Two proposed lower bounds for Sg⁵⁴⁺

In atomic units and in the continuum, 52 electrons around a fixed charge 106 have H = Σ (pᵢ²/2 − 106/rᵢ) + Σ 1/rᵢⱼ, with 1326 pairs. E is the lowest energy.
Test these claims.
(a) The shells hold 2, 8, 18, 24. Each electron is screened by those in lower shells and by half of the others in its own, so E ≥ −2·105.5²/2 − 8·100.5²/8 − 18·87.5²/18 − 24·66.5²/32.
(b) The shells up to n hold about 2n³/3 electrons and each full one binds by 106², so E ≥ −106²·78^(1/3).

Final and intermediate bounds are rounded outwards (lower ones down, upper ones up) unless marked otherwise. Gaps come from the printed bounds.

1. A trial state. For this bound, take the filling 1s² 2p⁶ 2s² 3d¹⁰ 3s² 3p⁶ 4f¹⁴ 4s² 4p⁶ 4d², which needn't be the atom's own. Average over determinants and drop exchange. By Newton's theorem each pair repels by at most ⟨1/r⟩ of its later member, so each subshell sees a point charge Z* and can be hydrogenic. Within a nodeless one there is a further factor 1 − C(4n, 2n)/16ⁿ, at most 5/8 for 1s, 0.73 for 2p, 0.78 for 3d and 0.81 for 4f. Some combination of hydrogenic 3d and 4d is orthogonal to the 3d already chosen, and serves as 4d with energy at most −Z*²/32; likewise for 2s, 3s, 3p, 4s and 4p.
1s²: Z* = 106 − 5/16 = 105.6875, energy −2·105.6875²/2 ≤ −11169
2p⁶: Z* = 106 − 2 − 2.5·0.73 = 102.175, energy −6·102.175²/8 ≤ −7829
2s²: Z* = 106 − 8 − 0.5 = 97.5, energy −2·97.5²/8 ≤ −2376
3d¹⁰: Z* = 106 − 10 − 4.5·0.78 = 92.49, energy −10·92.49²/18 ≤ −4752
3s²: Z* = 106 − 20 − 0.5 = 85.5, energy −2·85.5²/18 ≤ −812
3p⁶: Z* = 106 − 22 − 2.5 = 81.5, energy −6·81.5²/18 ≤ −2214
4f¹⁴: Z* = 106 − 28 − 6.5·0.81 = 72.735, energy −14·72.735²/32 ≤ −2314
4s²: Z* = 106 − 42 − 0.5 = 63.5, energy −2·63.5²/32 ≤ −252
4p⁶: Z* = 106 − 44 − 2.5 = 59.5, energy −6·59.5²/32 ≤ −663
4d²: Z* = 106 − 50 − 0.5 = 55.5, energy −2·55.5²/32 ≤ −192
The sum is −32573, and rounding up, E ≤ −32570.

2. A bound that holds. Without repulsion the levels −5618/n² fill as 2, 8, 18, 24, so E ≥ −5618·(2 + 8/4 + 18/9 + 24/16) ≥ −42140.

3. The claims.
(a) comes to −32210 (rounded down), and is false: the trial state lies at least 360 below it. Newton's theorem makes that the most screening, not the least, so the number is an upper bound.
(b) comes to −48010 (rounded down), and is sound. The shells up to n hold n(n + 1)(2n + 1)/3, which is more, so the estimate errs on the safe side: exact filling gives −5618·(2 + 8/4 + 18/9 + 24/16) ≥ −42140.

Result: −42140 ≤ E ≤ −32570. Relative to the trial state's total binding, 32570, the gaps are 29.4% (no repulsion) and 47.4% (claim (b)).